Choosing moments to bound the energy of a C₁₁H₁₁ anion with one hexagon in the Pariser–Parr–Pople model

The neutral parent is C₁₁H₁₁, with the SMILES [CH2]C1=CC(=CC=C)C=CC1=C. Its 11 carbons, numbered in that order, have one π orbital each, and the 11 bonds are 1–2–…–7, 8–9–10–11, 2–10 and 4–8. The Hamiltonian is H = −t Σ hᵢⱼ + U Σ nᵢ↑nᵢ↓ + Σ Vᵢⱼ(nᵢ − 1)(nⱼ − 1), where hᵢⱼ = Σσ (c†ᵢσ cⱼσ + h.c.) hops along a bond. Here t = 2.4 eV and U = 8 eV. The geometry is idealized as flat, with bonds of 1.4 Å, regular rings, radial bonds from the rings and 120° angles in the chains; 3–4–5–6 and 4–5–6–7 are trans. The last sum has each pair of atoms once. At r Å apart, Vᵢⱼ is the screened form U/(2√(1 + 0.6117r²)) rounded to 0.01 eV, which at the shortest distances gives 2.70 eV at 1.40 Å, 1.87 eV at 2.42 Å and 1.66 eV at 2.80 Å.

E₀ is the lowest energy of this finite lattice model with 12 π electrons. Which of 11 families of constraints raise a lower bound on it most cheaply?

Bounds are rounded outwards (lower ones down, upper ones up), and in the table of candidates, shares between 1.5% and 2% are rounded down. Unless stated otherwise, gaps and percentages come from the printed numbers.

The Hückel levels are ±5.444, ±4.113, ±2.918, ±2.739, ±0.890 and 0 eV, so 12 free electrons close a shell below a gap of 0.890 eV, at a total of −32.21 eV. With the interaction, the best determinant found, which breaks spin symmetry with |n↑ − n↓| up to 0.74, gives E₀ ≤ −12.481 eV, and a Lanczos vector of spin 0 over 213,444 determinants gives E₀ ≤ −14.496 eV. Their difference, 2.015 eV, serves as the correlation energy.

A ground state makes the matrix ⟨A†B⟩ positive semidefinite for A, B in any list of operators, and has ⟨A†(Σnᵢ − 12)⟩ = 0, so the least ⟨H⟩ under these conditions is a lower bound. The first list has 1, cᵢσ, nᵢ, nᵢ↑nᵢ↓, cᵢ↑cᵢ↓, the spins Sᵢ and their adjoints. Averaging over spin rotations leaves 407 unknown moments, and the bound is −24.628 eV. No state has the optimal moments found. They make atom 8 empty, single and double with probabilities p₀ = 0.000, p₁ = 0.990 and p₂ = 0.010, for which Cauchy–Schwarz limits √(⟨h₄₈⟩² + ⟨h₈₉⟩²) to √(8p₁)(√p₀ + √p₂) = 0.28, yet they have √(0.925² + 1.613²) = 1.86.

At atom 2 the equations of motion are
  [c₂↑, H] = −2.4c₁↑ − 2.4c₃↑ − 2.4c₁₀↑ + 8n₂↓c₂↑ + φc₂↑,
  [n₂↓c₂↑, H] = 8n₂↓c₂↑ + φn₂↓c₂↑ − 2.4(n₂↓c₁↑ − S⁻₂c₁↓ + c†₁↓c₂↑c₂↓) − 2.4(n₂↓c₃↑ − S⁻₂c₃↓ + c†₃↓c₂↑c₂↓) − 2.4(n₂↓c₁₀↑ − S⁻₂c₁₀↓ + c†₁₀↓c₂↑c₂↓),
where φ = 2.7(n₁ − 1) + 2.7(n₃ − 1) + 2.7(n₁₀ − 1) + 1.87(n₄ − 1) + … is the potential of the other atoms.
They suggest some of these 11 candidates, each taken together with adjoints, spin-rotated images and i ↔ j:
- Hubbard operators: nᵢ↓cᵢ↑ on the 11 atoms
- bond hops: c†ᵢσ cⱼσ′ on the 11 bonds
- bond pairs: cᵢσ cⱼσ′ on the 11 bonds
- spin-dressed electrons: Sᶻᵢcⱼ↑ + S⁻ᵢcⱼ↓ on the 11 bonds
- pair-dressed holes: c†ⱼ↓cᵢ↑cᵢ↓ on the 11 bonds
- electron triples: cᵢ↑cᵢ↓cⱼ↑ on the 11 bonds
- assisted hops: Σσ (nᵢ,−σ − ½)c†ᵢσ cⱼσ on the 11 bonds
- distant charge dressings: nᵢcₖ↑ on the 14 pairs i, k two bonds apart
- distant pairs: cᵢσ cₖσ′ on the 14 pairs i, k two bonds apart
- two-site density matrices: ρ ⪰ 0 on the 11 bonds
- three-site density matrices: ρ ⪰ 0 on the 14 connected triples

Each round tries every candidate left. The table gives the share of the remaining gap that it closes, and in brackets the moments that it adds. Of those that close at least 2% and a third of the round's largest share, the best per added moment is kept. A row ends when its family is kept, and too large means over 3500 moments. We stop after six rounds. Figures for sets whose bounds aren't printed use unrounded values.

candidate | round 1 | round 2 | round 3 | round 4 | round 5 | round 6
Hubbard operators | 71% (165) | 62% (132)
bond hops | 72% (525) | 61% (503) | 25% (503)
bond pairs | 36% (231) | 14% (209) | 0% (209) | 4% (181) | 7% (181) | 1.7% (153)
spin-dressed electrons | 0% (437) | 37% (404) | 29% (602) | 39% (560)
pair-dressed holes | 43% (412) | 21% (390) | 5% (588) | 9% (560) | 15% (902) | 12% (776)
electron triples | <0.1% (284) | 1% (262) | 0% (262) | 3% (248) | 1% (234) | 1% (164)
assisted hops | 36% (911) | 18% (878) | 5% (864) | 15% (1206) | 12% (1164) | 12% (940)
distant charge dressings | 0.2% (616) | 1% (616) | 10% (796) | 9% (736) | 6% (1249) | too large
distant pairs | 0% (336) | 2% (336) | 0% (308) | 1% (256) | 1.8% (256) | 0% (256)
two-site density matrices | 32% (33)
three-site density matrices | 63% (1027) | 45% (994) | 31% (952) | 29% (826) | 27% (714)

round | added | moments | largest block | seconds for the kept set | E₀ ≥ | gap/correlation energy
1 | two-site density matrices | 440 | 22 | 0.3 | −21.359 | 341%
2 | Hubbard operators | 572 | 22 | 0.6 | −17.086 | 129%
3 | bond hops | 1075 | 44 | 1.8 | −16.451 | 97%
4 | spin-dressed electrons | 1635 | 44 | 3.9 | −15.691 | 59%
5 | three-site density matrices | 2349 | 44 | 7.6 | −15.365 | 43%
6 | pair-dressed holes | 3125 | 66 | 18 | −15.261 | 38%

The spin-dressed electrons work together with the two-site density matrices: they raise the bound by under 0.001 eV in round 1, but by 2.511 eV in round 2. Once the Hubbard operators are in, the gain from bond hops falls from 4.163 eV to 0.635 eV. Leaving one family out of the final set multiplies its gap by 1.00 (two-site density matrices), 1.34 (Hubbard operators), 1.53 (bond hops), 1.60 (spin-dressed electrons), 1.33 (three-site density matrices) and 1.14 (pair-dressed holes).

Here are some uncertified moments of the optima found, beside the trial state's. Spin correlations are left out where the energy needn't fix them yet.

moment | round 1 | round 2 | round 6 | trial state
⟨n₁⟩ | 1.197 | 1.115 | 1.137 | 1.132
⟨n₂⟩ | 1.052 | 1.065 | 1.064 | 1.048
⟨n₃⟩ | 1.135 | 1.105 | 1.134 | 1.180
⟨n₄⟩ | 1.060 | 1.076 | 1.078 | 1.072
⟨n₅⟩ | 1.165 | 1.126 | 1.142 | 1.194
⟨n₁↑n₁↓⟩ | 0.219 | 0.163 | 0.196 | 0.200
⟨n₂↑n₂↓⟩ | 0.121 | 0.221 | 0.220 | 0.215
⟨n₃↑n₃↓⟩ | 0.164 | 0.191 | 0.229 | 0.282
⟨n₄↑n₄↓⟩ | 0.095 | 0.225 | 0.230 | 0.237
⟨n₅↑n₅↓⟩ | 0.193 | 0.212 | 0.242 | 0.291
⟨h₁₂⟩ | 1.194 | 1.293 | 1.238 | 1.279
⟨h₂₃⟩ | 1.222 | 1.070 | 1.044 | 1.048
⟨h₂,₁₀⟩ | 0.928 | 0.804 | 0.832 | 0.737
⟨h₃₄⟩ | 1.052 | 1.104 | 1.101 | 1.124
⟨h₄₅⟩ | 1.051 | 1.034 | 1.075 | 1.087
⟨S₁·S₂⟩ | – | – | −0.265 | −0.283
⟨S₂·S₃⟩ | – | – | −0.168 | −0.159
⟨S₂·S₁₀⟩ | – | – | −0.099 | −0.082
⟨S₃·S₄⟩ | – | – | −0.189 | −0.176

The mean occupations per one-electron orbital, each rounded on its own, are:

level | round 1 | round 2 | round 6 | trial state
−5.444 | 1.984 | 1.980 | 1.967 | 1.961
−4.113 | 1.991 | 1.982 | 1.954 | 1.953
−2.918 | 1.988 | 1.960 | 1.922 | 1.919
−2.739 | 1.939 | 1.967 | 1.928 | 1.927
−0.890 | 1.952 | 1.756 | 1.825 | 1.812
0.000 | 1.984 | 1.398 | 1.629 | 1.788
0.890 | 0.103 | 0.707 | 0.437 | 0.310
2.739 | 0.022 | 0.104 | 0.127 | 0.115
2.918 | 0.009 | 0.082 | 0.098 | 0.097
4.113 | 0.019 | 0.043 | 0.069 | 0.070
5.444 | 0.007 | 0.021 | 0.043 | 0.048

With the multipliers checked in interval arithmetic, the families kept give −15.261 ≤ E₀ ≤ −14.496 eV. For the plain Hubbard model on the same graph, in units of t, here is the bracket with the first list and Hubbard operators, and the share of it that one more family closes.

model | Hubbard, U = 1t | Hubbard, U = 2t | Hubbard, U = 4t
E₀ ≤ | −10.332 | −7.667 | −3.376
E₀ ≥ | −10.577 | −8.301 | −4.618
bond hops | 1% | 3% | 3%
bond pairs | 0% | 0% | 0%
spin-dressed electrons | 53% | 50% | 48%
pair-dressed holes | 10% | 6% | 4%
electron triples | 0% | 0% | 0%
assisted hops | 0% | 0.1% | 2%
distant charge dressings | 19% | 12% | 7%
distant pairs | 0% | 0% | 0%
two-site density matrices | 0.2% | 1% | 6%
three-site density matrices | 32% | 35% | 41%